Moment hierarchy for the mixed-field Ising antiferromagnet on the bilayer ruby lattice, J = (1, 1, 1), g = 2.5, h = 1.2

Spins 1/2 with Pauli matrices X, Y, Z sit on the infinite bilayer ruby lattice. Its 2D cell has twelve sites (A1 to A12), and A4(0,1) is A4 shifted by (0,1) cells. Each cell's 30 bonds form three symmetry classes:
class 1, J₁ = 1: A1–A3, A1–A9, A2–A4, A2–A5, A3–A9, A4–A5, A6–A8, A6–A12, A7–A10, A7–A11, A8–A12, A10–A11 (in a layer, making triangles)
class 2, J₂ = 1: A1–A2, A1–A4(0,1), A2–A9(−1,0), A3–A4(1,0), A3–A5, A5–A9(0,−1), A6–A10(1,0), A6–A11, A7–A8, A7–A12(−1,0), A8–A10(0,1), A11–A12(0,−1) (in a layer, making hexagons)
class 3, J₃ = 1: A1–A8, A2–A7, A3–A6, A4–A10, A5–A11, A9–A12 (rungs, making dimers)
H = Σ J ZᵢZⱼ − h Σ Xᵢ − g Σ Zᵢ counts each bond once, with g = 2.5 and h = 1.2. Bound the ground-state energy per site, e.

Bounds and proved ranges are rounded outwards (lower ends down, upper ends up). Gaps and percentages come from the printed numbers.

Let z₁, z₂, z₃ be the means of ⟨ZZ⟩ over each class, x that of ⟨X⟩ over the sites and m that of ⟨Z⟩ over the sites. Then e = z₁ + z₂ + 0.5 z₃ − 1.2 x − 2.5 m. A site's X term anticommutes with its half of its bonds plus its Z term, of norm 5. Their squares add, so e ≥ −√(1.2² + 5²) ≥ −5.1420.

Any state bounds e from above. These repeat a unit along the given cell vectors, perhaps with commuting or disjoint gates on top, so that interval arithmetic can evaluate them on the infinite lattice.
optimized unit | repeated by | e ≤
24 unentangled spins | (1,0) (1,−2) | −2.1789
24 spins with 60 commuting gates exp(−iθSᶻSᶻ), one a bond, in local axes | (1,0) (1,−2) | −2.1972
two 12-site clusters | (1,0) (1,−2) | −2.1964
two 12-site clusters joined by eight 3-site gates | (1,0) (1,−2) | −2.1986

The matrix ⟨P†Q⟩ over any list of operators is positive semidefinite in every state. A ground state averaged over symmetries keeps its energy, so entries can be equated under translations and 24 point operations, and many vanish or coincide by spin symmetries and time reversal. Optimizing over the remaining entries, or moments, is a semidefinite program, whose dual certificate is verified in interval arithmetic. The list is centred on A1, with 1 included, and reach is the sum of an operator's sites' distances from the centre, in bonds. For example, with A1, A3, A2, A8 as sites 0 to 3, the matrix's real part includes
P \ Q | Z₀ | Z₁ | Z₂ | Z₃ | iY₀
Z₀ | 1 | z₁ | z₂ | z₃ | x
Z₁ | z₁ | 1 | ⟨Z₁Z₂⟩ | ⟨Z₁Z₃⟩ | 0
Z₂ | z₂ | ⟨Z₁Z₂⟩ | 1 | ⟨Z₂Z₃⟩ | 0
Z₃ | z₃ | ⟨Z₁Z₃⟩ | ⟨Z₂Z₃⟩ | 1 | 0
iY₀ | x | 0 | 0 | 0 | 1

rung | operators added (how many) | moments | e ≥ | relative gap to −2.1986 | uncertified z₁, z₂, z₃, x, m | seconds
1 | X, Y, Z to reach 1 (18); H's own bond strings to reach 1 (5) | 51 | −2.3794 | 8.2% | −0.37, −0.66, −0.66, 0.52, 0.15 | <0.1
2 | X, Y, Z to reach 3 (114); H's own bond strings to reach 3 (24) | 493 | −2.3339 | 6.2% | −0.32, −0.58, −0.58, 0.55, 0.19 | 0.4
3 | other Pauli strings on bonds to reach 2 (48) | 1387 | −2.2462 | 2.2% | −0.28, −0.57, −0.57, 0.55, 0.18 | 1
4 | X, Y, Z to reach 5 (306); H's own bond strings to reach 8 (130) | 4378 | −2.2426 | 2.0% | −0.28, −0.57, −0.57, 0.54, 0.18 | 29

Starting from rung 3's −2.2462, each group of operators is either dropped or extended by one shell, and the extensions' gains were used to choose rung 4:
operators | e ≥ if dropped | next reach (how many) | moments | e ≥ if extended
X, Y, Z | −2.3046 | 4 (198) | 2140 | −2.2446
H's own bond strings | −2.2926 | 4 (28) | 1431 | −2.2460
other Pauli strings on bonds | −2.3339 | not run | – | –
Dropping other Pauli strings on bonds costs most, 0.0877 or 184% of that rung's gap. Of the extensions that were run, that of X, Y, Z gains most, 0.0016 or 3.4% of that rung's gap.

Rung 4 raises the −5.1420 found by hand to −2.2426, with a separate certificate that isn't printed. So −2.2426 ≤ e ≤ −2.1986, which is 0.0197 to 0.0637 below the unentangled state's −2.1789. Diagonalizing 12 sites with periods (1,0) (0,1) gives an uncertified −2.0421, which the upper bound rules out for the infinite lattice. Minimizing and maximizing a mean under rung 3 and e ≤ −2.1986 bounds it too.
symmetry-averaged mean | rung 4, uncertified | best trial state | proved range
z₁ | −0.278 | −0.273 | −0.330 to −0.167
z₂ | −0.571 | −0.599 | −0.778 to −0.337
z₃ | −0.572 | −0.604 | not run
x | 0.543 | 0.500 | not run
m | 0.182 | 0.170 | 0.080 to 0.297
ZZ on A1–A6 (2 steps) | 0.302 | not run | 0.202 to 0.407
ZZ on A1–A5 (2 steps) | 0.305 | not run | 0.169 to 0.485
ZZ on A1–A11 (3 steps) | −0.245 | not run | −0.418 to −0.009
ZZ on A1–A10 (3 steps) | −0.229 | not run | not run
ZZ on A1–A11(1,0) (4 steps) | 0.524 | not run | not run

At other values of h, rung 3 and a state with commuting gates, its repeating unit and angles chosen afresh for each row, give these bounds, beside some of the rung's uncertified means:
h | e ≥ | e ≤ | relative gap | x | ZZ on A1–A6
0.45 | −1.9127 | −1.7124 | 12% | 0.32 | 0.33
0.7 | −2.0043 | −1.7780 | 13% | 0.41 | 0.32
0.95 | −2.1168 | −2.0815 | 1.7% | 0.49 | 0.31
1.45 | −2.3903 | −2.3294 | 2.6% | 0.60 | 0.29
1.7 | −2.5478 | −2.4781 | 2.8% | 0.66 | 0.27
2.2 | −2.9005 | −2.8281 | 2.6% | 0.76 | 0.22